Is Seidl's plan optimal for two electrons with a softened Coulomb repulsion?

On a continuous line, the unit cells from x = 0 to 8 have constant densities ρ = A 0.1, B 0.15, C 0.15, D 0.2, E 0.25, F 0.3, G 0.4, H 0.45. Pairs at distance d repel with w = 1/√(d² + 9). V is the least mean repulsion of any plan, a joint distribution of the 2 positions with density ρ.

Bounds on V are rounded outwards (lower ones down, upper ones up), and percentages come from the printed numbers. Numbers after “at least” are rounded down, and those after “within” up, as is the constant κ.

With ∫xρ = 10.1 and ∫x²ρ ≈ 60.27, the mean d² of a pair is at most 2(60.27 − 102.01/2) ≈ 18.5, which would need a fixed centre of mass. As w is falling and convex in d², V ≥ 0.190.

The running totals of ρ are 0.1, 0.25, 0.4, 0.6, 0.85, 1.15, 1.55, 2. Seidl's plan puts particles where they reach t and t + 1, for t uniform in (0, 1), moving linearly through
t | positions | repulsion, at the unrounded positions
0 | 0, 5.5 | 0.160
0.1 | 1, 5.83 | 0.176
0.15 | 1.33, 6 | 0.180
0.25 | 2, 6.25 | 0.192
0.4 | 3, 6.63 | 0.213
0.55 | 3.75, 7 | 0.226
0.6 | 4, 7.11 | 0.231
0.85 | 5, 7.67 | 0.249
1 | 5.5, 8 | 0.256
Integrating over t gives V ≤ 0.2168312. The plan would be optimal if w were convex in d, but w is concave below d ≈ 2.12. The tangent at d = 3.82 stays under w down to 0, and using it on that stretch makes w convex and gives V ≥ 0.2150307. The two differ because neighbours come within 2.50.

A plan on cell centres becomes a continuous one, with the same distances, when all particles slide together across their cells. This one gives V ≤ 0.2196:
probability | cells | d | repulsion, rounded
0.1 | AG | 6 | 0.1491
0.15 | BG | 5 | 0.1715
0.15 | CG | 4 | 0.2000
0.2 | DH | 4 | 0.2000
0.25 | EH | 3 | 0.2357
0.15 | FF | 0 | 0.3333

For a lower bound, take any plan and round each coordinate up or down at random, independently and without bias, to a mesh of spacing h. That adds a variance of h²/6 on average, so if w″ ≤ κ the repulsion rises by at most κh²/6 for each pair. Here w″ peaks at d² = 13.5, and κ = 0.0075 suffices. Whatever the plan, each cell's weight goes equally to its ends, giving node occupations m. So for any potential u on the nodes, the rounded plan costs at least the mesh bound, Σmu + min(repulsion − Σu), minimized over all their configurations. For h = 1, with an optimal u rounded:
x = 0, 1, 2, 3, 4, 5, 6, 7, 8: m = 0.05, 0.125, 0.15, 0.175, 0.225, 0.275, 0.35, 0.425, 0.225; u = 0, 0.0224, 0.0509, 0.0866, 0.1223, 0.164, 0.1437, 0.108, 0.0664
Rounded down, Σmu is 0.20934 and the minimum is 0.00530, with particles at 5 and 8.

Finer meshes, with upper bounds from sliding plans across cells of side h (the best of which stands for V in gap/V), give
h | nodes | mesh bound | κh²/6, rounded up | V ≥ | V ≤ | gap/V | time
1 | 9 | 0.2146 | 0.0013 | 0.2133 | 0.2196 | 2.9% | <0.01 s
1/2 | 17 | 0.21655 | 0.00032 | 0.21623 | 0.21706 | 0.38% | <0.01 s
1/4 | 33 | 0.21660 | 0.00008 | 0.21652 | 0.21688 | 0.17% | <0.01 s
1/8 | 65 | 0.216693 | 0.000020 | 0.216673 | 0.216730 | 0.026% | 0.01 s
1/16 | 129 | 0.2166989 | 0.0000049 | 0.2166940 | 0.2167157 | 0.010% | 0.03 s
1/32 | 257 | 0.2167043 | 0.0000013 | 0.2167030 | 0.2167073 | 0.0020% | 0.07 s

In the finest mesh plan, particles come as close as 0.031, and the centre of mass has variance 1.2, against 1.3 in Seidl's. A particle's mean distance to its nearest neighbour, by its cell, is (uncertified)
cell | A | B | C | D | E | F | G | H
Seidl's plan | 5.17 | 4.56 | 3.94 | 3.37 | 2.89 | 3.81 | 3.88 | 2.82
mesh plan | 5.26 | 4.63 | 4.01 | 3.44 | 2.95 | 3.21 | 4.05 | 2.93

The best of these bounds are 0.2167030 ≤ V ≤ 0.2167073, so Seidl's plan is too high by at least 0.057%. Changing the range in w = 1/√(d² + s), and taking the better of the mesh h = 1/16 and the bounds from Seidl's plan:
s | V ≥ | V ≤ | Seidl's plan | which is
1 | 0.2812 | 0.2813 | 0.2813 | optimal, as the tangent at d = 1.28 leaves w unchanged at all its distances
4 | 0.250407 | 0.250409 | 0.250409 | within 0.00080%, but not proved optimal
25 | 0.16098 | 0.16100 | 0.16277 | too high by at least 1.0%
81 | 0.10171 | 0.10173 | 0.10305 | too high by at least 1.2%